Metropolis dynamics of an Ising chain with second-neighbour coupling

Each site of an infinite chain has a spin + or −. A configuration's weight has a factor 2 for each pair of equal neighbours, 1/3 for each equal pair at distance 2 and 4 for each + spin. Each site flips at the rate min(1, new weight/old weight). Bound the generator's gap Δ in equilibrium.

All bounds are rounded outwards (lower ones down, upper ones up), and the certificate's g − Σa is rounded down. The percentage width comes from the printed bounds, as does the percentage after “at least”, which is rounded down.

Minus the generator is H = Σhᵢ, where hᵢ flips site i (the dot), and is a projector times the sum g of its two rates:
context | + → − | − → + | g
++·++ | 9/16 | 1 | 25/16
++·+− −+·++ | 1/16 | 1 | 17/16
++·−+ +−·++ | 1 | 4/9 | 13/9
++·−− +−·+− −+·−+ −−·++ | 1/4 | 1 | 5/4
+−·−+ | 1 | 1/9 | 10/9
+−·−− −−·−+ | 1 | 1 | 2
−+·+− | 1/144 | 1 | 145/144
−+·−− −−·+− | 1/36 | 1 | 37/36
−−·−− | 1/9 | 1 | 10/9

Path coupling gives Δ ≥ κ if a one-site difference between two copies always heals faster, by κ, than it spreads. It spreads to a neighbour at the difference of that neighbour's two flip rates. The worst contexts, one for each net rate:
context | healing rate | spreading rates at offsets −2,−1,1,2 | net
+−−+·+++− | 17/16 | 5/9, 3/4, 7/16, 1/18 | −53/72
+++−·+−++ | 5/4 | 3/4, 5/9, 3/4, 0 | −29/36
+−−+·+−−− | 145/144 | 5/9, 3/4, 3/4, 0 | −151/144
++++·+−−+ | 17/16 | 1/2, 7/16, 3/4, 5/9 | −85/72
+−−+·+−−+ | 145/144 | 5/9, 3/4, 3/4, 5/9 | −77/48
So it fails.

On 2 free sites (in parentheses) between fixed ones, the slowest blocks of H are
++(++,+−,−+,−−)−− (and 1 more with this spectrum): [[5,−4,−1,0], [−16,20,0,−4], [−16,0,32,−16], [0,−16,−16,32]]/16, characteristic polynomial x(64x³ − 356x² + 581x − 286), eigenvalues 0, 0.956, 1.51, 3.10
+−(++,+−,−+,−−)−− (and 1 more with this spectrum): [[10,−1,−9,0], [−36,72,0,−36], [−36,0,40,−4], [0,−36,−36,72]]/36, characteristic polynomial x(162x³ − 873x² + 1373x − 658), eigenvalues 0, 0.968, 1.38, 3.04
−+(++,+−,−+,−−)+−: [[2,−1,−1,0], [−16,20,0,−4], [−16,0,20,−4], [0,−16,−16,32]]/16, characteristic polynomial x(4x − 5)(32x² − 108x + 73), eigenvalues 0, (27 − √145)/16, 5/4, (27 + √145)/16
−−(++,+−,−+,−−)−−: [[2,−1,−1,0], [−36,40,0,−4], [−36,0,40,−4], [0,−36,−36,72]]/36, characteristic polynomial x(9x − 10)(162x² − 513x + 343), eigenvalues 0, (57 − √505)/36, 10/9, (57 + √505)/36

On 3 free sites, the slowest blocks of H are
++(+++,++−,+−+,+−−,−++,−+−,−−+,−−−)++: [[243,−81,−81,0,−81,0,0,0], [−144,297,0,−144,0,−9,0,0], [−144,0,432,−144,0,0,−144,0], [0,−64,−64,164,0,0,0,−36], [−144,0,0,0,297,−9,−144,0], [0,−144,0,0,−144,432,0,−144], [0,0,−64,0,−64,0,164,−36], [0,0,0,−144,0,−16,−144,304]]/144, eigenvalues 0, 0.790, 1.10, 2.22, 2.41, …
+−(+++,++−,+−+,+−−,−++,−+−,−−+,−−−)−+: [[289,−144,−1,0,−144,0,0,0], [−64,104,0,−4,0,−36,0,0], [−144,0,432,−144,0,0,−144,0], [0,−144,−16,304,0,0,0,−144], [−64,0,0,0,104,−36,−4,0], [0,−144,0,0,−144,304,0,−16], [0,0,−16,0,−144,0,304,−144], [0,0,0,−144,0,−144,−144,432]]/144, eigenvalues 0, (51 − √661)/36, 1.01, 2.06, (51 + √661)/36, …

A short certificate, checked exactly, is M = 0.5{h₁,h₂} + 0.5{h₂,h₃} + {h₁,h₃} + ΣᵢΣ_P aᵢ(P) g(P) Pᵢ ≥ 0, where h = Σg(P) P, with one projector P for each context:
context | g | a₁, a₂, a₃ | g − Σa
++·++ | 25/16 | 0.52, 0.3, 0.52 | 0.2225
++·+− | 17/16 | 0.4, 0.2, 0.24 | 0.2225
++·−+ | 13/9 | 0.65, 0, 0.57 | 0.224
++·−− | 5/4 | 0.75, 0.02, 0.26 | 0.22
+−·++ | 13/9 | 0.58, 0, 0.64 | 0.224
+−·+− | 5/4 | 0.9, 0, 0.13 | 0.22
+−·−+ | 10/9 | 0.6, −0.3, 0.59 | 0.221
+−·−− | 2 | 0.8, 0.3, 0.68 | 0.22
−+·++ | 17/16 | 0.25, 0.2, 0.39 | 0.2225
−+·+− | 145/144 | 0.2, 0.4, 0.18 | 0.226
−+·−+ | 5/4 | 0.15, 0, 0.88 | 0.22
−+·−− | 37/36 | 0.6, −0.03, 0.23 | 0.227
−−·++ | 5/4 | 0.25, 0.02, 0.76 | 0.22
−−·+− | 37/36 | 0.3, 0, 0.5 | 0.227
−−·−+ | 2 | 0.65, 0.3, 0.83 | 0.22
−−·−− | 10/9 | 0.4, 0.05, 0.44 | 0.221
The anticommutators have total weight 1 at each distance up to 2, as in H², and farther terms commute and have products ≥ 0. So the translates of M add up to at most H² − 0.22H, and Δ ≥ 0.22.

The transfer matrix on ++, +−, −+, −− is [[8,3,0,0], [0,0,4,6], [24,1,0,0], [0,0,12,2]]/3. From 81x⁴ − 270x³ + 108x² − 960x − 4096 = 0 its top eigenvalue is 4.300, with left vector (1, 0.2484, 0.2042, 0.1367) and right (1, 1.633, 1.987, 2.187). Unrounded, these give P(+++) = 0.2938, P(++−) = 0.1800, P(+−+) = 0.0725, P(+−−) = 0.1197, P(−++) = 0.1800, P(−+−) = 0.0123, P(−−+) = 0.1197, P(−−−) = 0.0220.

Upper bounds. A test function Σₓe^(ikx)uₓ gives Δ ≤ f/S, its Dirichlet form over its variance, per site. Below, [w] is 1 where the string w occurs and 0 elsewhere. For u = spin at k = π/2, f sums probability × rate × |change|² over one direction of each move that contributes: +(−→+)+ 0.0725 × 1 × 4; ++(−→+)−+ 0.0947 × 4/9 × 4; ++(−→+)−− 0.0174 × 1 × 4; −+(−→+)− 0.00763 × 1 × 4; +−(−→+)++ 0.0947 × 4/9 × 4; +−(−→+)+− 0.00645 × 1 × 4; +−(−→+)−+ 0.0157 × 1/9 × 4; +−(−→+)−− 0.00288 × 1 × 4; −−(−→+) 0.0220 × 1 × 4. S is the Fourier sum of the covariances at all distances, and both come from unrounded values. The best few distinct bounds from each length of string, with k the best multiple of π/2 or π/3 for each u:
u | mean | covariance at distance 0, 1, … | k | S | f | Δ ≤
spin | 0.332 | 0.890, 0.121, −0.309 | π/2 | 1.76 | 0.859 | 0.489
[++] | 0.474 | 0.249, 0.0693, −0.0423 | π/2 | 0.35705 | 0.27923 | 0.783
[+−] | 0.192 | 0.155, −0.0370, −0.0323 | π/2 | 0.2652 | 0.2148 | 0.810
[++−] | 0.180 | 0.148, −0.0324, −0.0324 | π/2 | 0.2569 | 0.2154 | 0.839
[+−−] | 0.120 | 0.105, −0.0143, −0.0143 | π/2 | 0.1558 | 0.1480 | 0.950
[++−−] | 0.112 | 0.0995, −0.0126, −0.0126, −0.0126 | π/2 | 0.1448 | 0.1354 | 0.936
Optimizing u on 3, 4, 5, 7, 9 sites (4, 8, 16, 64, 256 parameters, 0.9 s) gives Δ ≤ 0.441, 0.439, 0.431, 0.430, 0.430 at k = 7π/16.

Lower bounds. Let εₘ be the least nonzero level of m consecutive terms with the worst fixed boundary. Terms more than 2 apart commute, so their products are ≥ 0, and ‖h‖ ≤ 2. Squaring the block and adding its translates, as Knabe did, then gives Δ ≥ (mεₘ − 2² × 2)/(m − 2), which no length below makes positive. More flexibly, a semidefinite program makes Σᵢⱼhᵢhⱼ/(m − |i − j|) − γΣhᵢ/m + Y⊗1 − 1⊗Y ≥ 0 on the block, where Y acts on the excited states of m − 1 terms, within each class of strings that they connect. Over all translates Y cancels and only distant products are missing, so H² ≥ γH and Δ ≥ γ.
m | largest matrix | εₘ ≥ | that boundary | unknowns in Y | γ | seconds
3 | 8 | 0.7025 | +−…−+ | 96 | 0.270 | 0.09
4 | 16 | 0.6287 | ++…++ | 448 | 0.309 | 0.2
5 | 32 | 0.6311 | ++…+− | 1920 | 0.397 | 3
6 | 64 | 0.5495 | ++…++ | 7936 | 0.416 | 81
7 | 128 | 0.5522 | ++…+− | – | not run | 0.1
8 | 256 | 0.5186 | ++…++ | – | not run | 0.7

What mattered at m = 5. Each version of that inequality is limited by a worst block state (uncertified), whose products at distance 0, 1, … add up to about the best γ, in units of its energy. With Y = 0 it has 23, 1, 52, 1, 23% of its energy on successive terms, whereas Y forces equal shares.
version | % of its energy in the leading contexts | products by distance | γ
Y = 0 | ++·++: 28, ++·−+: 20, +−·++: 20, ++·−−: 11, the rest: 21 | 1.427, −0.048, −1.212, 0.003, 0.019 | 0.187
no products beyond distance 2 | ++·++: 22, ++·−+: 19, +−·++: 19, ++·−−: 9, the rest: 31 | 1.389, −0.131, −0.963 | 0.295
full | ++·++: 24, ++·−+: 19, +−·++: 19, ++·−−: 9, the rest: 29 | 1.408, −0.136, −0.900, 0.007, 0.017 | 0.397

So 0.416 ≤ Δ ≤ 0.430, a width of 3.3% of the upper bound. The level ε₈ exceeds Δ by at least 20%.